Replacing the long-range repulsion in an acyclic C₁₂H₁₄ non-Kekulé diradical by a short-range lower bound

The molecule is C₁₂H₁₄, with the SMILES [CH2]C(=C)C([CH2])=CC=CC=CC=C. Its 12 carbons, numbered in that order, have one π orbital each, and the 11 bonds are 1–2–3, 4–5, 6–7–…–12, 2–4 and 4–6. The Hamiltonian is H = −t Σ hᵢⱼ + U Σ nᵢ↑nᵢ↓ + Σ Vᵢⱼ(nᵢ − 1)(nⱼ − 1), where hᵢⱼ = Σσ (c†ᵢσ cⱼσ + h.c.) hops along a bond. Here t = 2.4 eV and U = 8 eV. The geometry is idealized as flat, with bonds of 1.4 Å and 120° angles; 1–2–4–6, 2–4–6–7, 4–6–7–8, 6–7–8–9, 7–8–9–10, 8–9–10–11 and 9–10–11–12 are trans. The last sum has each pair of atoms once. At r Å apart, Vᵢⱼ is the screened form U/(2√(1 + 0.6117r²)) rounded to 0.01 eV, which at the shortest distances gives 2.70 eV at 1.40 Å, 1.87 eV at 2.42 Å and 1.66 eV at 2.80 Å.

E₀ is the lowest energy of this finite Pariser–Parr–Pople model with 12 π electrons. How much of the repulsion can a short-range model keep, while staying below it as an operator?

Bounds are rounded outwards (lower ones down, upper ones up), and the uniform repulsion W is rounded down. Errors come from the printed numbers.

Up to one-body terms the repulsion is ½Σᵢⱼ Vᵢⱼnᵢnⱼ, with Vᵢᵢ = U. Some of its rows are:
atom 1: 8.00, 2.70, 1.87, 1.87, 1.66, 1.31, 1.02, 0.82, 0.69, 0.59, 0.52, 0.46
atom 2: 2.70, 8.00, 2.70, 2.70, 1.87, 1.87, 1.31, 1.02, 0.82, 0.69, 0.59, 0.52
atom 3: 1.87, 2.70, 8.00, 1.87, 1.31, 1.66, 1.16, 0.98, 0.78, 0.68, 0.58, 0.52
atom 4: 1.87, 2.70, 1.87, 8.00, 2.70, 2.70, 1.87, 1.31, 1.02, 0.82, 0.69, 0.59
atom 5: 1.66, 1.87, 1.31, 2.70, 8.00, 1.87, 1.66, 1.16, 0.98, 0.78, 0.68, 0.58
atom 6: 1.31, 1.87, 1.66, 2.70, 1.87, 8.00, 2.70, 1.87, 1.31, 1.02, 0.82, 0.69

Put xᵢ = nᵢ − 1, so that Σxᵢ = 0; all eigenvalues below are on such neutral vectors. If V − W is positive semidefinite on them, dropping ½x·(V − W)x can only lower the energy. This is Onsager's argument, and it leaves the repulsion W and a one-body potential. The simpler model's ground state, tried in the full H, also gives an upper bound. A uniform on-site W can be as large as V's least eigenvalue, 4.653 eV, whose charge pattern is (0.19, −0.54, 0.21, 0.62, −0.25, −0.37, 0.20, −0.07, 0.01, 0.01, −0.01, 0.002). With W = 4.65 eV, the dropped term's mean in H's numerical ground state is spread over V's eigenvectors as follows.

eigenvalue v | ⟨x²⟩ along it | ½(v − 4.65)⟨x²⟩
4.653 | 0.5364 | 0.001
4.858 | 0.5386 | 0.056
4.910 | 0.4920 | 0.064
5.086 | 0.4449 | 0.097
5.335 | 0.4170 | 0.143
5.701 | 0.3023 | 0.159
6.094 | 0.2412 | 0.174
6.593 | 0.2010 | 0.195
7.276 | 0.1169 | 0.153
9.103 | 0.0787 | 0.175
12.935 | 0.0320 | 0.133

A small semidefinite program then chooses, for each of three ranges, a W that is positive semidefinite on neutral vectors and makes that mean nearly least, and V − W ⪰ 0 is checked exactly after rounding. The longest-ranged W is not shown. The table has each entry where some W isn't 0.

atom or pair | V | W on-site | W up to one bond
1 | 8.00 | 5.76 | 5.91
2 | 8.00 | 4.06 | 5.23
3 | 8.00 | 5.71 | 5.63
4 | 8.00 | 4.26 | 5.38
5 | 8.00 | 5.39 | 5.90
6 | 8.00 | 4.95 | 5.19
7 | 8.00 | 4.50 | 5.33
8 | 8.00 | 5.03 | 5.52
9 | 8.00 | 4.57 | 5.37
10 | 8.00 | 5.21 | 5.04
11 | 8.00 | 4.23 | 5.77
12 | 8.00 | 6.09 | 6.52
1–2 | 2.70 | 0 | 0.41
2–3 | 2.70 | 0 | 0.28
2–4 | 2.70 | 0 | 0.37
4–5 | 2.70 | 0 | 0.49
4–6 | 2.70 | 0 | 0.32
6–7 | 2.70 | 0 | 0.28
7–8 | 2.70 | 0 | 0.40
8–9 | 2.70 | 0 | 0.48
9–10 | 2.70 | 0 | 0.26
10–11 | 2.70 | 0 | 0.28
11–12 | 2.70 | 0 | 0.97

Each interacting model's energy is certified by Barta's inequality in Lieb's cone of spin-reflection-positive states, in about 15 s. The best determinant found, which breaks spin symmetry with |n↑ − n↓| up to 0.74, gives −18.864 eV, which is 1.900 eV above the last row's upper bound. Errors are measured from that bound, as shares of this correlation energy.

W | largest eigenvalue of V − W | dropped term's mean in H's state | Σ⟨nᵢ↑nᵢ↓⟩ in the simpler model | E₀ ≥ | E₀ ≤ | lower bound's error
none (Hartree) | 12.94 | 9.257 | degenerate | −33.152 | – | 652%
uniform on-site | 8.29 | 1.350 | 1.88 | −22.234 | −20.627 | 77%
on-site | 8.05 | 0.976 | 1.82 | −21.820 | −20.672 | 56%
up to one bond | 6.62 | 0.525 | 1.77 | −21.320 | −20.730 | 29%
up to two bonds | 4.40 | 0.267 | 1.74 | −21.041 | −20.754 | 15%
all of V | 0.00 | 0.000 | 1.70 | −20.765 | −20.764 | –

Cutting V off in the fluctuations x, while keeping the one-body potential, isn't safe. Taking U alone or U and the bonds' Vᵢⱼ as W leaves least eigenvalues of −3.35 and −3.66 eV in V − W, and gives energies of about −16.959 and −20.553 eV, both above E₀.